Relaxation rate of a birth–death process with division

A count n = 0, 1, 2, … rises by one at rate b(n) = 8 + 0.25n (inflow + division) and falls by one at rate d(n) = 0.1n(n + 2) + 40n/(n² + 4) (recombination with an excess partner + substrate-inhibited removal). Bound the generator's gap Δ, with no cut-off on n.

Bounds are rounded outwards (lower ones down, upper ones up), and the constant B in Hardy's inequality is rounded up. Percentages come from the printed bounds.

For any observable f, the differences f(n+1) − f(n) decay under a tridiagonal matrix whose row n is −d(n), a(n) = b(n) + d(n+1), −b(n+1). Constants drop out, so its lowest level is Δ. A positive trial vector with successive ratios v(n) gives Chen's Barta-type bound Δ ≥ inf κ(n), κ = a(n) − d(n)/v(n−1) − b(n+1)v(n).
With v = 1, κ = (4n⁵ + 9n⁴ + 38n³ − 759n² − 712n + 3220)/[20(n² + 2n + 5)(n² + 4)], and runs 8.05, 2.25, −83/260, −0.581, −0.253, 89/580, …. Its least value is at n = 3, and gives no bound.
With v = 11/10, κ = (4n⁶ + 93n⁵ − 135n⁴ + 1715n³ − 16709n² − 10628n + 63580)/[440(n² + 2n + 5)(n² + 4)], and runs 7.225, 2.15, −0.212, −0.505, −0.233, 0.149, …. Its least value is at n = 3, and gives no bound.

From π(n+1)/π(n) = b(n)/d(n+1), the equilibrium π runs 0.182, 0.176, 0.134, 0.106, 0.090, 0.078, 0.066, 0.054, 0.042, 0.030, 0.019, 0.011, 0.0060, 0.0030, …, with median 3. Hardy's inequality gives Δ ≥ 1/(4B), where B is the largest product of a tail's probability and the resistance Σ1/(πb) between it and the median. From the unrounded π, the largest on each side are 0.35839 × 1.5647 for n ≤ 1 and 0.16735 × 5.2946 for n ≥ 7. So Δ ≥ 1/(4 × 0.887) ≥ 0.281.

To force κ ≥ x, take p(n) = b(n+1)v(n) from the pivots p(n) = a(n) − x − b(n)d(n)/p(n−1). Long values of b, d and a are shown to five digits, but used unrounded:
n | b | d | a | p at x = 0.84, rounded down | at 0.85, up
0 | 8 | 0 | 16.3 | 15.46 | 15.45
1 | 8.25 | 8.3 | 19.05 | 13.78 | 13.77
2 | 8.5 | 10.8 | 250/13 | 11.72 | 11.72
3 | 8.75 | 279/26 | 19.15 | 10.29 | 10.29
4 | 9 | 10.4 | 1125/58 | 9.46 | 9.451
5 | 9.25 | 603/58 | 20.05 | 9.044 | 9.025
6 | 9.5 | 10.8 | 5587/265 | 8.898 | 8.865
7 | 9.75 | 6139/530 | 1527/68 | 8.923 | 8.867
8 | 10 | 216/17 | 4103/170 | 9.055 | 8.956
9 | 10.25 | 2403/170 | 1357/52 | 9.255 | 9.069
10 | 10.5 | 206/13 | 28.32 | 9.502 | 9.124
11 | 10.75 | 17.82 | 30.793 | 9.792 | 8.948
12 | 11 | 3708/185 | 33.506 | 10.14 | 8.017
13 | 11.25 | 7787/346 | 36.45 | 10.64 | 4.019
14 | 11.5 | 25.2 | 9073/229 | 11.54 | −33.33
15 | 11.75 | 28.120 | 43.012 | 13.53 | –
16 | 12 | 2032/65 | 46.621 | – | –
As p(15) ≥ b(16), continue with v = 1. Then κ(16 + j) − 0.84 ≥ (20j⁵ + 1561j⁴ + 48726j³ + 755801j² + 5781656j + 17287380)/[100(j² + 32j + 260)(j² + 34j + 293)] ≥ 0, so Δ ≥ 0.84. The pivot −33.33 shows that a finite block has a level at or below 0.85, so Δ ≤ 0.85.

The same two tests, with x optimized:
pivots kept | tail v | Δ ≥ | Δ ≤ | width over the best upper bound | seconds
3 | 11/10 | none | 5.75 | – | 0.2
6 | 21/20 | 0.559 | 1.94 | 164% | 0.2
9 | 1 | 0.756 | 1.09 | 40% | 0.2
12 | 1 | 0.831 | 0.881 | 5.9% | 0.1
15 | 1 | 0.84251 | 0.8462 | 0.44% | 0.2
18 | 1 | 0.843122 | 0.84326 | 0.016% | 0.2
21 | 1 | 0.843139 | 0.843142 | <0.001% | 0.1

So 0.843139 ≤ Δ ≤ 0.843142, a width of under 0.001% of the upper bound. Hardy reaches 33% of that bound. The test function n has ⟨b⟩/Var n ≈ 8.84/9.07, about 1.16 times that bound (uncertified).